Three quarks of masses 1, 1 and 3 with a Coulomb strength of 0.4

In the 3D continuum (ħ = 1), with no exchange symmetry imposed, H = p₁²/2 + p₂²/2 + p₃²/6 + Σ (rᵢⱼ − 0.4/rᵢⱼ). Bound the lowest energy E at zero total momentum.

Final and intermediate bounds are rounded outwards (lower ones down, upper ones up), with their coefficients rounded in the safe direction. Gaps come from the printed numbers.

1. Sharing the kinetic energy. Each of these momenta is conjugate to its pair's separation, and is squared using p₁ + p₂ + p₃ = 0:
k₁₂ = p₁/2 − p₂/2, k₁₂² = p₁²/2 + p₂²/2 − p₃²/4
k₁₃ = 2p₁/3 − p₃/3, k₁₃² = 2p₁²/3 − 2p₂²/9 + p₃²/3
k₂₃ = 2p₂/3 − p₃/3, k₂₃² = −2p₁²/9 + 2p₂²/3 + p₃²/3
The kinetic energy is at least 7k₁₂²/12 + 15k₁₃²/32 + 15k₂₃²/32, term by term:
p₁²: (1/2)(7/12) + (2/3)(15/32) − (2/9)(15/32) = 1/2
p₂²: (1/2)(7/12) − (2/9)(15/32) + (2/3)(15/32) = 1/2
p₃²: −(1/4)(7/12) + (1/3)(15/32) + (1/3)(15/32) = 1/6

2. The pairs. H is at least the sum of three pair Hamiltonians, each its ak² plus its potential. If φu > 0 and Q = r(h − ε)(φu)/φ ≥ 0, then h ≥ ε, by Barta's inequality. The polynomial u is the series solution of Q = 0, cut off and rounded down.
As 7/12 ≥ 1/1.72, pair 12 is at least h/1.72, with h = −∇² − 0.688/r + 1.72r.
ε = 2.55, φ = exp(−2.5r): Q = −ru″ − (2 − 5r)u′ + (4.312 − 8.8r + 1.72r²)u.
Then u = 1 + 2.156r + 1.879r² + 0.8032r³ gives Q ≥ 0.002672r + 0.001048r² + 2.6845r³ − 3.8363r⁴ + 1.3815r⁵ ≥ 0, as 3.8363² ≤ 4·2.6845·1.3815.
As 15/32 ≥ 1/2.14, pairs 13 and 23 are each at least h/2.14, with h = −∇² − 0.856/r + 2.14r.
ε = 2.80, φ = exp(−2.7r): Q = −ru″ − (2 − 5.4r)u′ + (4.544 − 10.09r + 2.14r²)u.
Then u = 1 + 2.27r + 2.08r² + 0.929r³ gives Q ≥ 0.004 + 0.00288r + 0.00322r² + 3.141r³ − 4.923r⁴ + 1.988r⁵ ≥ 0, as 4.923² ≤ 4·3.141·1.988.
So E ≥ 2.55/1.72 + 2.80/2.14 + 2.80/2.14 ≥ 4.099.

3. A Gaussian. Take ψ = exp(−(r₁₂² + 2r₁₃² + 2r₂₃²)/2), and read its coefficients as conductances, with Laplacian
L = [3, −1, −2; −1, 3, −2; −2, −2, 4].
With node 3 grounded, its inverse is [3, 1; 1, 3]/8.
The resistances Rᵢⱼ are 4 (12), 3 (13) and 3 (23), over 8. Each component of rᵢⱼ has the variance Rᵢⱼ/2, so ⟨r⟩ = 2√(R/π) and ⟨1/r⟩ = 2/√(πR), while ⟨pᵢ²⟩ = 3Lᵢᵢ/2. The kinetic energy is (3/4)(3 + 3 + 4/3) = 11/2, Σ⟨1/r⟩ = 2√(8/π)·(1/√4 + 1/√3 + 1/√3) ≥ 5.2810, and Σ⟨r⟩ = 2(√4 + √3 + √3)/√(8π) ≤ 2.1799.

4. The upper bound. Stretching that state by t gives ⟨H⟩ ≤ 11/(2t²) + 2.1799t − 2.1124/t. At t = 1.53, E ≤ 4.305.

Result: 4.099 ≤ E ≤ 4.305. The gap is 8.8% of the trial state's kinetic energy, (11/2)/1.53² ≈ 2.35. Exact pair levels, which guided each ε, would give 4.223, and a basis of Gaussians gives 4.253 (both uncertified).

Second case. With no exchange symmetry imposed, H = p₁²/2 + p₂²/2 + p₃²/6 + Σ (rᵢⱼ − 0.6/rᵢⱼ).

1. Sharing the kinetic energy. As in the last case.

2. The pairs.
As 7/12 ≥ 1/1.72, pair 12 is at least h/1.72, with h = −∇² − 1.032/r + 1.72r.
ε = 2.14, φ = exp(−2.5r): Q = −ru″ − (2 − 5r)u′ + (3.968 − 8.39r + 1.72r²)u.
Then u = 1 + 1.98r + 1.56r² + 0.574r³ gives Q ≥ 0.008 + 0.00664r + 0.00988r² + 1.204r³ − 2.133r⁴ + 0.9872r⁵ ≥ 0, as 2.133² ≤ 4·1.204·0.9872.
As 15/32 ≥ 1/2.14, pairs 13 and 23 are each at least h/2.14, with h = −∇² − 1.284/r + 2.14r.
ε = 2.26, φ = exp(−2.8r): Q = −ru″ − (2 − 5.6r)u′ + (4.316 − 10.1r + 2.14r²)u.
Then u = 1 + 2.158r + 1.883r² + 0.7967r³ gives Q ≥ 0.000728r + 0.000428r² + 2.4229r³ − 4.0171r⁴ + 1.7049r⁵ ≥ 0, as 4.0171² ≤ 4·2.4229·1.7049.
So E ≥ 2.14/1.72 + 2.26/2.14 + 2.26/2.14 ≥ 3.356.

3. A Gaussian. As in the last case.

4. The upper bound. Stretching that state by t gives ⟨H⟩ ≤ 11/(2t²) + 2.1799t − 3.1686/t. At t = 1.44, E ≤ 3.592.

Result: 3.356 ≤ E ≤ 3.592. The gap is 8.9% of the trial state's kinetic energy, (11/2)/1.44² ≈ 2.65. Exact pair levels would give 3.463, and a basis of Gaussians gives 3.507 (both uncertified).